Coupled CH₃ tops in 2-propanimine

In 2-propanimine (SMILES CC(C)=N), top 1 is a CH₃ on C and top 2 a CH₃ on C. Let φᵢ be top i's angle from the potential's minimum, right-handed about the bond that points out to it. With pᵢ = −i∂/∂φᵢ, yᵢ = 1 − cos 3φᵢ and sᵢ = sin 3φᵢ, the model on the torus is, in cm⁻¹,

H = 5.6p₁² + 5.57p₂² − 0.37p₁p₂ + 222y₁ + 276y₂ + 70y₁y₂ − 73s₁s₂.

The potential was fitted to MP2/def2-TZVP energies of relaxed structures (rms error 5 cm⁻¹), and the kinetic terms come from the moments of inertia; the rounded numbers define H. Each pᵢ is conserved modulo 3. Let E(σ₁,σ₂) be the lowest level with pᵢ ≡ σᵢ, and bound E(0,0), E(1,0), E(0,1), E(1,1) and E(1,−1) well enough to order them. All claims are about this model, not about experiment.

Bounds, including derived ones and the separated tops' levels, are rounded outwards (lower ones down, upper ones up), unless marked ≈. The percentage comes from the printed numbers.

First separate the tops, using −0.37p₁p₂ ≥ −0.185(p₁² + p₂²), 70y₁y₂ ≥ 0 and −73s₁s₂ ≥ −36.5(s₁² + s₂²). Then H ≥ h₁ + h₂, with h₁ = 5.415p₁² + 222y₁ − 36.5s₁² and h₂ = 5.385p₂² + 276y₂ − 36.5s₂². Plane waves with a bounded tail give their two lowest levels from below: h₁ has 60.633 and 181.085 for σ = 0, and 60.642 and 180.841 for σ = ±1; h₂ has 69.726 and 207.21 for σ = 0, and 69.729 and 207.127 for σ = ±1. The sum of the two tops' lowest levels bounds a sector's lowest level. The smaller sum with one top excited, β, bounds its next level.

sector | separable bound | β
(0,0) | 130.359 | 250.811
(1,0) | 130.368 | 250.567
(0,1) | 130.362 | 250.814
(1,1) | 130.371 | 250.57
(1,−1) | 130.371 | 250.57

Against the upper bound E(0,0) ≤ 152.348488 found below, this is 22.0 too low (14% of E(0,0), in 400 ms), whereas the product state closest to the last Ritz vector below gives E(0,0) ≤ 153.15, 0.80 higher. Switching on one coupling at a time (uncertified), −0.37p₁p₂ moves the level by −0.020 and leaves a slack of 2.4; 70y₁y₂ moves the level by 1.7 and leaves a slack of 1.7; −73s₁s₂ moves the level by −1.1 and leaves a slack of 18.

In waves with pᵢ = σᵢ + 3kᵢ, the diagonal is the kinetic energy plus 568, and the elements for a step in (p₁, p₂) are −146 for ±(3, 0), −173 for ±(0, 3), 35.75 for ±(3, 3) and −0.75 for ±(3, −3). Keep |kᵢ| ≤ M. The Ritz vector's mean and variance, evaluated exactly, go into Temple's inequality with β. In the table it first beats the separable bound at M = 2, where it is 155.58 − 1934.1/(250.811 − 155.58) ≈ 135.3 for E(0,0). Differences between sectors are taken before the levels' bounds are rounded.

M | E(0,0) | E(1,0) − E(0,0) | E(0,1) − E(0,0) | E(1,1) − E(1,−1) | time
1 | [−115, 199] | [−337, 316] | [−337, 316] | [−370, 373] | 7 ms
2 | [135, 156] | [−23, 21] | [−23, 22] | [−26, 27] | 20 ms
3 | [151.47, 152.45] | [−1.2, 1.1] | [−1.4, 1.1] | [−1.7, 1.7] | 30 ms
4 | [152.330, 152.350] | [−0.018, 0.027] | [−0.033, 0.023] | [−0.042, 0.042] | 50 ms
5 | [152.34831, 152.34850] | [0.00642, 0.00685] | [0.00153, 0.00214] | [−0.00049, 0.00049] | 80 ms
6 | [152.348486, 152.348488] | [0.0066619, 0.0066640] | [0.0019419, 0.0019456] | [−3.1×10⁻⁶, 2.8×10⁻⁶] | 100 ms
7 | [152.348487, 152.348488] | [0.0066630, 0.0066631] | [0.0019445, 0.0019446] | [−1.38×10⁻⁷, −1.17×10⁻⁷] | 200 ms
8 | [152.348487, 152.348488] | [0.0066630, 0.0066631] | [0.0019445, 0.0019446] | [−1.2753×10⁻⁷, −1.2747×10⁻⁷] | 200 ms

The sign of E(1,0) − E(0,0) is fixed at M = 5, the sign of E(0,1) − E(0,0) is fixed at M = 5 and the sign of E(1,1) − E(1,−1) is fixed at M = 7. The last row's bounds also put E(1,0) − E(0,1) in [0.0047185, 0.0047186] and E(1,1) − E(1,0) in [0.0019446, 0.0019447], so the order in 2-propanimine is E(0,0) < E(0,1) < E(1,0) < E(1,1) < E(1,−1). The splitting E(1,0) − E(0,0) is 199.75 to 199.76 MHz. For independent tops the splittings would add; here the mean of E(1,±1) departs from that by an amount in [2.32×10⁻⁷, 2.33×10⁻⁷]. Alone, and uncertified, −0.37p₁p₂ would make E(1,1) − E(1,−1) equal to −1.6×10⁻⁷, and −73s₁s₂ to 7.0×10⁻⁹.

Gaps and ratios use the printed bounds unless stated. Intermediate decimals and uncertified values are each rounded from full precision. The conclusions use the row M = 8.